LiH³⁺ along a magnetic field of 2.4e8 T

Nuclei of charges 3 and 1 are fixed on the z axis at −0.45 and 0.45, at distances r₁ and r₂ from the electron. In atomic units the nonrelativistic electron has H = ½(p + A)² − 500 − 3/r₁ − 1/r₂, with A = 500(−y, x, 0), so B = 1000, and the lowest Landau level is at 0. In the 3D continuum, enclose E, the lowest level with L_z = −3.

Bounds, including those on constants and percentages, are rounded outwards (lower ones down, upper ones up), as are the least and greatest depths. Gaps and percentages come from the printed numbers.

A share 0.022 of p²/2 holds the united charge's level n = 4 at −0.5/0.022, and lowers the Landau level by 2000(1 − √0.978) ≈ 22.1, so E ≥ −44.9.

The Landau level n costs 1000n. Let Vₙ(z) be the attraction's element between levels 0 and n. A unit charge at the origin has V₀ = √500·[(15 − 18ζ² + 12ζ⁴ − 8ζ⁶)g + 30ζ − 16ζ³ + 8ζ⁵]/48, with ζ = √500·|z| and g = √π exp(ζ²) erfc ζ. That peaks at (5/16)√(500π) ≤ 12.39, where (Vₙ/V₀)² = 1/16, 9/640 and 5/1024 for n = 1, 2, 3, and falls as 1/|z| − 0.004/|z|³. On n ≥ 1, a computed matrix norm gives 1/r ≤ 0.43n√B, so the attraction uses at most 4·0.43/√1000 ≤ 0.055 of those levels' cost. Completing the square on them puts E between the lowest levels of the 1D wells V₀ (of all the nuclei) and
  W = V₀ + Y/0.945,  Y = Σ Vₙχₙ over all n ≥ 1.
Freezing z gives χₙ = Vₙ/(1000n), and Schur's test allows the smoothed χₙ = (1000n + ½p_z²)⁻¹Vₙ. The table's Y is summed from unrounded Vₙ.
z | axial attraction | V₀ | V₁ | V₂ | frozen Y | smoothed Y
−0.45 | ∞ | 38.3 | 9.29 | 4.4 | 0.10 | 0.085
0 | 8.89 | 8.72 | 0.0817 | 0.0018 | 6.7e-6 | 6.9e-6
0.45 | ∞ | 15.7 | 3.10 | 1.5 | 0.011 | 0.0095
0.4725 | 47.7 | 15.1 | 2.71 | 1.2 | 0.0082 | 0.0074
0.495 | 25.4 | 13.7 | 1.98 | 0.71 | 0.0042 | 0.0042
0.54 | 14.1 | 11.1 | 0.919 | 0.21 | 8.7e-4 | 9.8e-4
0.63 | 8.33 | 7.76 | 0.238 | 0.024 | 5.7e-5 | 6.4e-5
0.9 | 4.44 | 4.40 | 0.0229 | 4.5e-4 | 5.2e-7 | 5.4e-7
2.25 | 1.67 | 1.67 | 6.46e-4 | 6.9e-7 | 4.2e-10 | 4.2e-10

The nodes of u″ = −q²u, q² = 2(depth + ε), count the levels below ε. Take ε = −21.6 with the frozen W's greatest depth in each step, and ε = −16.5 with V₀'s least. Start from u′/u = 4.65 and 5.74, for the depths 10.8 and 0 further left, and carry q and u′/u unrounded.
z | greatest | q | final u′/u | least | q | final u′/u
−0.74 to −0.64 | 15.3 | 3.55i | 4.05 | 10.7 | 3.41i | 4.42
−0.64 to −0.59 | 19.2 | 2.19i | 3.57 | 15.2 | 1.61i | 3.73
−0.59 to −0.55 | 23.8 | 2.10 | 2.97 | 19.1 | 2.28 | 3.06
−0.55 to −0.52 | 28.4 | 3.69 | 2.35 | 23.7 | 3.79 | 2.40
−0.52 to −0.49 | 33.8 | 4.94 | 1.50 | 28.3 | 4.86 | 1.58
−0.49 to −0.47 | 37 | 5.55 | 0.860 | 33.6 | 5.85 | 0.863
−0.47 to −0.43 | 38.4 | 5.80 | −0.492 | 36.8 | 6.37 | −0.770
−0.43 to −0.4 | 37.1 | 5.57 | −1.45 | 32 | 5.57 | −1.75
−0.4 to −0.37 | 32.1 | 4.58 | −2.18 | 26.8 | 4.54 | −2.50
−0.37 to −0.35 | 27 | 3.29 | −2.51 | 23.9 | 3.85 | −2.95
−0.35 to −0.31 | 24 | 2.19 | −3.00 | 19.4 | 2.41 | −3.61
−0.31 to −0.25 | 19.6 | 2.00i | −3.37 | 15.1 | 1.67i | −4.39
−0.25 to −0.14 | 15.2 | 3.58i | −3.13 | 10.9 | 3.35i | −5.96
Beyond −0.14 the depths 15.8 and 0 add a node if u′/u < −3.41 and −5.74. With 0 and 1 nodes, −21.6 ≤ E ≤ −16.5.

With fine steps, and χ₁ to χ_N smoothed and used in the trial f(z)(|0⟩ + Σχₙ|n⟩):
N | lower | upper | gap/binding | seconds
0 | −19.225 | −19.200 | 0.13% | 0.5
1 | −19.2233 | −19.2184 | 0.025% | 0.5
3 | −19.2231 | −19.2202 | 0.015% | 0.5
10 | −19.2231 | −19.2204 | 0.014% | 0.5
40 | −19.2231 | −19.2204 | 0.014% | 0.5
Relative gaps use the electron's binding energy at the best upper bound, 19.2204, or about 523 eV. The adiabatic approximation, which keeps V₀ alone, has its level between −19.2009 and −19.2000. So the fine steps account for a gap of at most 0.0047%, and that approximation misses between 0.10% and 0.13% of the binding. The binding energy is overstated 2.3 times by the shared kinetic energy.

The adiabatic state has ⟨V₀⟩ ≈ 23.8, ⟨z⟩ ≈ −0.44 and √⟨z²⟩ ≈ 0.477 (uncertified), and rms distance from the axis √(8/1000) ≈ 0.0894.

At spacing R the nuclei repel with 3/R:
R | E from | to | total from | to
0.225 | −23.358 | −23.354 | −10.025 | −10.020
0.45 | −20.800 | −20.797 | −14.134 | −14.130
0.675 | −19.695 | −19.692 | −15.251 | −15.247
0.9 | −19.224 | −19.220 | −15.891 | −15.886
1.35 | −18.814 | −18.810 | −16.592 | −16.587
1.8 | −18.621 | −18.618 | −16.955 | −16.951
3.6 | −18.339 | −18.336 | −17.506 | −17.502
These points don't bracket a minimum. A lone Li²⁺ with L_z = −3 has its lowest level between −18.061 and −18.057, below every total here.